Three electrons in a double well, in one dimension

Three electrons (ħ = m = 1) move in the continuum on the whole line, in the potential v(x) = −5 exp(−(x + 1.5)²/0.5625) − 5.5 exp(−(x − 1.5)²/0.5625). They have the softened Coulomb repulsion w(r) = 0.5/√(r² + 1). E is the lowest doublet, and E′ the lowest quartet.

Bounds, including those on v, orbital energies and Onsager's cost, are rounded outwards (lower ones down, upper ones up). Gaps and the percentage recovered come from the printed numbers.

Cutting the line at ±9 with Neumann conditions can only lower E, and v ≥ −0.001 outside. With one, two or three electrons out there, their repulsion dropped and the rest bounded as below, the energy is at least −6.805 − 0.001 = −6.806, −3.625 − 2 × 0.001 = −3.627 or −3 × 0.001 = −0.003. So a lower bound for |x| < 9 holds on the whole line, up to −6.806.

Inside the cuts, orbitals 1 to 4 have energies of at least −3.625, −3.227, −0.787, −0.438. Dropping w gives E ≥ −2 × 3.625 − 3.227 = −10.477.

Onsager: w is positive definite, so the three electrons with countercharges 1 and 1.9 at −1.5 and 1.5 have energy ≥ 0, self-terms included. In place of their repulsion, v gains w(|x + 1.5|) + 1.9w(|x − 1.5|), at a cost of ½(3 + 1² + 1.9²)w(0) + 1.9w(3) ≤ 2.203. The new levels inside the cuts give E ≥ −2 × 2.576 − 2.455 − 2.203 = −9.810, recovering 86% of w's effect (about 0.773).

A preliminary trial state gives E ≤ −9.7. Bazley's inequality w ≥ P[P(w + c)⁻¹P]⁻¹P − c holds for any projection P and shift c > 0. If P keeps the orbital products with energy under the cutoff −9.7 + 3c, all others stay at or above −9.7, and a finite matrix gives the bound. Projected singly, the pairs in the orbitals (1,1,2), even or odd under exchange, would trade means for harmonic means:
pair | number | ⟨w⟩ | 1/⟨1/(w + 0.5)⟩ − 0.5
(1,1) even | 1 | 0.447 | 0.443
(1,2) odd | 1.5 | 0.164 − 0.0005 ≈ 0.164 | 0.162
(1,2) even | 0.5 | 0.164 + 0.0005 ≈ 0.165 | 0.162
First order is about −10.477 + 0.447 + 1.5 × 0.164 + 0.5 × 0.165 ≈ −9.702. The cutoff −8.2 keeps two doublets and gives −9.710. The best trial state's main configurations in the first eight orbitals have these uncertified weights.
orbitals | energy | in that matrix's lowest state | in the best trial state
(1,1,2) | −2 × 3.625 − 3.227 = −10.477 | 1.0000 | 0.9995
all others | – | under 0.0005 | 0.0005

Rayleigh–Ritz with walls at ±9 gives upper bounds, and gaps are relative to w's effect, 0.773.
c | cutoff | Neumann states | lower | upper | gap | time
0.5 | −8.2 | 2 | −9.7092 | −9.7025 | 0.87% | 30 ms
0.7 | −7.6 | 6 | −9.7068 | −9.7035 | 0.43% | 30 ms
1 | −6.7 | 19 | −9.7060 | −9.7036 | 0.31% | 30 ms
2 | −3.7 | 94 | −9.70437 | −9.70402 | 0.045% | 50 ms
3 | −0.7 | 408 | −9.704182 | −9.704097 | 0.011% | 0.15 s
At the fixed cutoff −3.7, c = 0.1 gives −9.70587, c = 1 gives −9.70461, c = 2 gives −9.70437 and c = 2.2 gives only the omitted states' −3.7 − 3 × 2.2 = −10.3. Altogether −9.704182 ≤ E ≤ −9.704097.

The same method encloses the other state.
state | bound without w (inside the cuts) | main orbitals and weight | lower | upper | minus E
lowest quartet | −7.639 | (1,2,3), over 99% | −6.951966 | −6.951950 | [2.752131, 2.752232]

Other repulsions give:
w | E | E′ − E
0.05/√(r² + 1) | [−10.39900, −10.39899] | [2.83003, 2.83006]
0.125/√(r² + 1) | [−10.28302, −10.28301] | [2.81741, 2.81744]
0.25/√(r² + 1) | [−10.08988, −10.08985] | [2.79606, 2.79613]
0.75/√(r² + 1) | [−9.31926, −9.31909] | [2.70589, 2.70626]